Barta and Temple with polynomials for a quadratic potential in a box

(a) A particle in the interval |x| < 1, with ψ = 0 on the boundary, has H = −d²/dx² + V with V = 2x² (ħ²/2m = 1). E₀ is its lowest energy among odd states. Enclose E₀.
(b) As in (a), with V = 30x².

Bounds are rounded outwards (lower ones down, upper ones up), the second level without V is rounded down, and energy variances are rounded up. Gaps and percentages come from the rounded numbers as printed.

(a) Writing ψ = xf(|x|) makes f a radial function in 3 dimensions, with ∇²f = f″ + 2f′/x and weight x². Below, x stands for |x|.

If f > 0 inside, Barta's inequality gives E₀ ≥ inf U, where U = Hf/f.

For f = (1 − x²)(1 − 3x²/7) = 1 − 10x²/7 + 3x⁴/7, Hf = 60/7 − 46x²/7 − 20x⁴/7 + 6x⁶/7, and
  (7 − 3x²)(U − 60/7) = 278x²/7 − 6x⁴ = x²(278/7 − 6x²) ≥ 0
so E₀ ≥ 60/7 > 8.571.

For f = (1 − x²)(1 − 18x²/25 + 9x⁴/40) = 1 − 43x²/25 + 189x⁴/200 − 9x⁶/40, Hf = 258/25 − 169x²/10 + 601x⁴/100 + 189x⁶/100 − 9x⁸/20, and
  (1 − x)(1 + x)(200 − 144x² + 45x⁴)(U − 257/25) = 8 + 3908x²/25 − 18523x⁴/25 + 4203x⁶/5 − 90x⁸ = (x² − 1/2)²[x²(3753/5 − 90x²) + 792/25] + 2/25 + 7x²/20 + x⁴/2 ≥ 0
so E₀ ≥ 257/25 = 10.28.

Without V the second level of this sector is 4π² > 39. As
  V = 2x² ≥ 0
H's second level is E₁ ≥ 39 = ρ. If E₁ ≥ ρ, then (H − E₀)(H − ρ) ≥ 0, so a state of mean energy η < ρ and variance σ² gives Temple's bounds η − σ²/(ρ − η) ≤ E₀ ≤ η.

For f = 1 − 3x²/2 + x⁴/2, (H − 10)f = −1 + 7x² − 8x⁴ + x⁶. Averaging over the normalized measure, ⟨xⁿ⟩ = 3/(n + 3). Then
  ‖f‖² = ⟨1 − 3x² + 13x⁴/4 − 3x⁶/2 + x⁸/4⟩ = 1 − 9/5 + 39/28 − 1/2 + 3/44 = 62/385
  (f, (H − 10)f) = ⟨−1 + 17x²/2 − 19x⁴ + 33x⁶/2 − 11x⁸/2 + x¹⁰/2⟩ = −1 + 51/10 − 57/7 + 11/2 − 3/2 + 3/26 = 33/455
  ‖(H − 10)f‖² = ⟨1 − 14x² + 65x⁴ − 114x⁶ + 78x⁸ − 16x¹⁰ + x¹²⟩ = 1 − 42/5 + 195/7 − 38 + 234/11 − 48/13 + 1/5 = 1189/5005
so η = 10 + (33/455)/(62/385) = 8423/806 and σ² = (1189/5005)/(62/385) − (363/806)² < 1.28. Thus E₀ ≥ 8423/806 − 1.28/(39 − 8423/806) > 10.405.

So 10.405 ≤ E₀ ≤ 10.451, a gap of 0.47% of the kinetic energy (9.87). Numerically (uncertified) E₀ ≈ 10.4305. On the same scale the lower bounds 8.571, 10.280 and 10.405 miss it by 19%, 1.5% and 0.26%, and the upper by 0.21%.

(b) For f = (1 − x²)(1 − 13x²/8 + 5x⁴/4) = 1 − 21x²/8 + 23x⁴/8 − 5x⁶/4, Hf = 63/4 − 55x²/2 − 105x⁴/4 + 345x⁶/4 − 75x⁸/2, and
  (1 − x)(1 + x)(8 − 13x² + 10x⁴)(U − 15) = 6 + 95x² − 555x⁴ + 840x⁶ − 300x⁸ = x²(x² − 9/20)²(570 − 300x²) + (75/4)(x² − 11/20)² + 21/64 + x²/5 ≥ 0
so E₀ ≥ 15.

As
  V = 30x² ≥ 0
H's second level is E₁ ≥ 39 = ρ.

For f = 1 − 3x²/2 + x⁴/2, (H − 18)f = −9 + 47x² − 54x⁴ + 15x⁶. Averaging over the normalized measure, ⟨xⁿ⟩ = 3/(n + 3). Then
  ‖f‖² = ⟨1 − 3x² + 13x⁴/4 − 3x⁶/2 + x⁸/4⟩ = 1 − 9/5 + 39/28 − 1/2 + 3/44 = 62/385
  (f, (H − 18)f) = ⟨−9 + 121x²/2 − 129x⁴ + 239x⁶/2 − 99x⁸/2 + 15x¹⁰/2⟩ = −9 + 363/10 − 387/7 + 239/6 − 27/2 + 45/26 = 107/1365
  ‖(H − 18)f‖² = ⟨81 − 846x² + 3181x⁴ − 5346x⁶ + 4326x⁸ − 1620x¹⁰ + 225x¹²⟩ = 81 − 2538/5 + 9543/7 − 1782 + 12978/11 − 4860/13 + 45 = 28317/5005
so η = 18 + (107/1365)/(62/385) = 44701/2418 and σ² = (28317/5005)/(62/385) − (1177/2418)² < 34.9. Thus E₀ ≥ 44701/2418 − 34.9/(39 − 44701/2418) > 16.78.

So 16.78 ≤ E₀ ≤ 18.49, a gap of 16% of the kinetic energy (10.7). Numerically (uncertified) E₀ ≈ 17.427. On the same scale the lower bounds 15.00 and 16.78 miss it by 23% and 6.0%, and the upper by 9.9%.